Driven Jaynes–Cummings model with a Stark term: third level of a sector

A doublet (σz = ±1, σ₊ = σ₋† = |↑⟩⟨↓|) couples to an untruncated oscillator a. In units of a's quantum,
H = a†a + 0.25σz − 0.1σz a†a + 0.8(aσ₊ + a†σ₋) + (σ₊ + σ₋).
Enclose the third-lowest eigenvalue E among the states that H connects to |0,↓⟩ (no quanta).

Bounds are rounded outwards (lower ones down, upper ones up). Gaps come from the printed numbers.

aσ₊ annihilates |0,↓⟩, and σ₊ and a†σ₋ alternately generate |0,↓⟩, |0,↑⟩, |1,↓⟩, |1,↑⟩, |2,↓⟩, …. In this chain d(n) = ⟨n|H|n⟩ and β(n) = ⟨n−1|H|n⟩², counting sites from 0.
|j,↓⟩: d(2j) = j − 0.25 + 0.1j = 1.1j − 0.25, β(2j) = 0.64j.
|j,↑⟩: d(2j+1) = j + 0.25 − 0.1j = 0.9j + 0.25, β(2j+1) = 1.
Thus d = −0.25, 0.25, 0.85, 1.15, 1.95, 2.05, 3.05, 2.95, … and β = 0, 1, 0.64, 1, 1.28, 1, 1.92, 1, ….

For any weight q > 0, a link can lower the energy by at most qψ(n)² + (β/q)ψ(n−1)², by a completed square. So H ≥ diag R, with R(n) = d(n) − q(n) − β(n+1)/q(n+1) and q(0) = 0. For the tail, q(2j) = 0.5j and q(2j+1) = 1 give
R(2j) = 1.1j − 0.25 − 0.5j − 1 = 0.6j − 1.25,
R(2j+1) = 0.9j + 0.25 − 1 − 1.28 = 0.9j − 2.03.
Beyond site 10, R(n) ≥ R(12) = 2.35 ≥ x = 0.424, so there the pivots of H − x, eliminated inwards by p(n) = d(n) − x − β(n+1)/p(n+1), are at least q(n). From q(11) = 1, rounding down:
p(10): 4.826 − 1/1 → 3.826
p(9): 3.426 − 3.2/3.826 → 2.589
p(8): 3.726 − 1/2.589 → 3.339
p(7): 2.526 − 2.56/3.339 → 1.759
p(6): 2.626 − 1/1.759 → 2.057
p(5): 1.626 − 1.92/2.057 → 0.692
p(4): 1.526 − 1/0.692 → 0.08
p(3): 0.726 − 1.28/0.08 → −15.274
p(2): 0.426 + 1/15.274 → 0.491
p(1): −0.174 − 0.64/0.491 → −1.478
p(0): −0.674 + 1/1.478 → 0.002
With two negative pivots, Sylvester's law of inertia allows at most two levels below x, so E ≥ 0.424.

Cutting the chain after site 10 can only raise each level (Ritz). At x = 0.426, rounding up:
p(10): 4.824 → 4.824
p(9): 3.424 − 3.2/4.824 → 2.761
p(8): 3.724 − 1/2.761 → 3.362
p(7): 2.524 − 2.56/3.362 → 1.763
p(6): 2.624 − 1/1.763 → 2.057
p(5): 1.624 − 1.92/2.057 → 0.691
p(4): 1.524 − 1/0.691 → 0.077
p(3): 0.724 − 1.28/0.077 → −15.899
p(2): 0.424 + 1/15.899 → 0.487
p(1): −0.176 − 0.64/0.487 → −1.49
p(0): −0.676 + 1/1.49 → −0.004
Three are negative, so E < 0.426.

Likewise, with more digits and enough sites to converge, for levels 1 to 4:
level | uncoupled | lower | upper
1 | −0.25 | −1.2095 | −1.2094
2 | 0.25 | −0.3602 | −0.3601
3 | 0.85 | 0.4250 | 0.4251
4 | 1.15 | 0.9407 | 0.9408
Levels 3 and 4 stay at least 0.515 apart.

Levels 2 to 4 have the mean spacing D ≈ 0.650. Each row is a separate certificate, whose pivots keep more digits than the worked ones.
last site kept | lower (pivots) | upper (chain cut there) | gap/D | time
2 | −1.13 (tail) | 1.62 | 4.2 | 2 ms
4 | −0.23 (tail) | 0.78 | 1.6 | 2 ms
6 | 0.34 | 0.49 | 0.23 | 2 ms
8 | 0.416 | 0.429 | 0.020 | 2 ms
11 | 0.425044 | 0.425065 | 3.2e-5 | 3 ms
14 | 0.4250558421 | 0.4250558517 | 1.5e-8 | 3 ms
(tail): set by the least R further out.

The uncertified eigenvector's largest weights are 30% on |2,↑⟩, 17% on |1,↓⟩ and 14% on |2,↓⟩, with ⟨a†a⟩ ≈ 1.63 and ⟨σz⟩ ≈ −0.186.